The mean square radius and inner probability of a valence electron in Hellmann's pseudopotential, for l = 1

One particle moves in the 3D continuum with H = −½∇² + V, where V = −1/r + 3 exp(−4r)/r. Its lowest state with angular momentum l = 1 is ψ, with energy E₀. Enclose the mean square radius ⟨r²⟩ and the inner probability P that r < 5, using trial functions that are r exp(−κr) times a polynomial of n terms. Bounds are rounded outwards. Widths are taken from the printed bounds; other table entries, intermediate steps and diagnostics use unrounded values.

The bound τ is rounded up, except where it multiplies another number. The table's energies E are rounded up too.

The core term is positive, so V ≥ −1/r, and the second l = 1 level is at least that Coulomb problem's, β = −1/18.

Take the radial trial function φ = g = r exp(−2r/5). Averages over the density g²r² are [rᵏ exp(−μr)] = (128/9375)(k + 4)!/(4/5 + μ)^(k + 5). Hφ = hg, with h = −1/(5r) − 2/25 + 3 exp(−4r)/r. So E = [h] = −1/25 − 2/25 + 1/2160 = −1291/10800 ≈ −0.11954, and [h²] = 4/1875 + 4/625 + 4/625 − 1/3375 − 1/13500 + 12/33275 ≈ 0.0149236, which before rounding leaves the variance σ² ≈ 0.00063449. By Temple and Eckart, φ's angle to ψ has tan θ ≤ τ = σ/(β − E) = 0.025189/0.063981 ≈ 0.3937.

A small angle alone does not bound an unbounded A. But expanding ⟨ψ|A|φ⟩ about either state shows that their means differ by at most τ(Δ + Δ_ψ), where Δ and Δ_ψ are the standard deviations of A in φ and ψ. For A = r², φ has ⟨A⟩ = 375/8 ≈ 46.88 and ⟨A²⟩ = 65625/16, so Δ = 43.64. The gap limits ψ's spread: Aψ's excited part has the energy ½⟨A′²⟩, so Δ_ψ² ≤ ⟨A′²⟩/(2(β − E)) = 31.26⟨r²⟩. The unknown X = ⟨r²⟩ then obeys X ≤ 64.06 + 2.201√X, so X ≤ 84.27. From below, A ≥ 0 is enough (Weinhold): ⟨A⟩ ≥ ⟨ψ|A|φ⟩²/46.88 ≥ (46.88 − 0.3937×43.64)²/(46.88(1 + τ²)) ≈ 16.28.

In φ, P = 1 − (103/3) exp(−4) ≈ 0.3712 = sin²(0.6551). A projector's angle changes by at most θ ≤ 0.3751, so P lies in [0.076, 0.736].

Each row takes the round κ with the least τ, in a range set by a numerical estimate of ⟨r⟩, with round coefficients up to n = 2 and Ritz vectors beyond, all evaluated in exact rationals. The times leave out the search:
n | κ | ms | E | σ | τ | ⟨r²⟩ in φ | in ψ | P in φ | in ψ
1 | 2/5 | 0.5 | −0.119537 | 0.0252 | 0.394 | 46.88 | [16.2, 84.3] | 0.3712 | [0.076, 0.736]
2 | 3/5 | 1 | −0.123680 | 0.0207 | 0.304 | 30.15 | [14.9, 49.8] | 0.5433 | [0.258, 0.814]
3 | no smaller τ found | – | – | – | – | – | – | – | –
4 | 4/5 | 3 | −0.123854 | 0.0104 | 0.153 | 29.75 | [21.8, 38.9] | 0.5508 | [0.399, 0.698]
6 | 1 | 5 | −0.123881 | 0.00759 | 0.112 | 30.04 | [24.1, 36.7] | 0.5523 | [0.441, 0.661]
8 | 1 | 8 | −0.123942 | 0.00102 | 0.0149 | 30.63 | [29.7, 31.6] | 0.5487 | [0.533, 0.564]
12 | 1 | 16 | −0.123944 | 0.000242 | 0.00354 | 30.67 | [30.47, 30.88] | 0.5487 | [0.5451, 0.5523]

The last intervals are 1.3% and 1.3% of their middles wide. Finite differences (uncertified) give ⟨r²⟩ = 30.67 and P = 0.5487, and the rest of the spectrum from −0.0552, so β keeps 99% of the gap. The worked φ's true tan θ is 0.24, against 0.40. For ⟨r²⟩, the true Δ_ψ is 28.4, against the last row's bound of 30.1.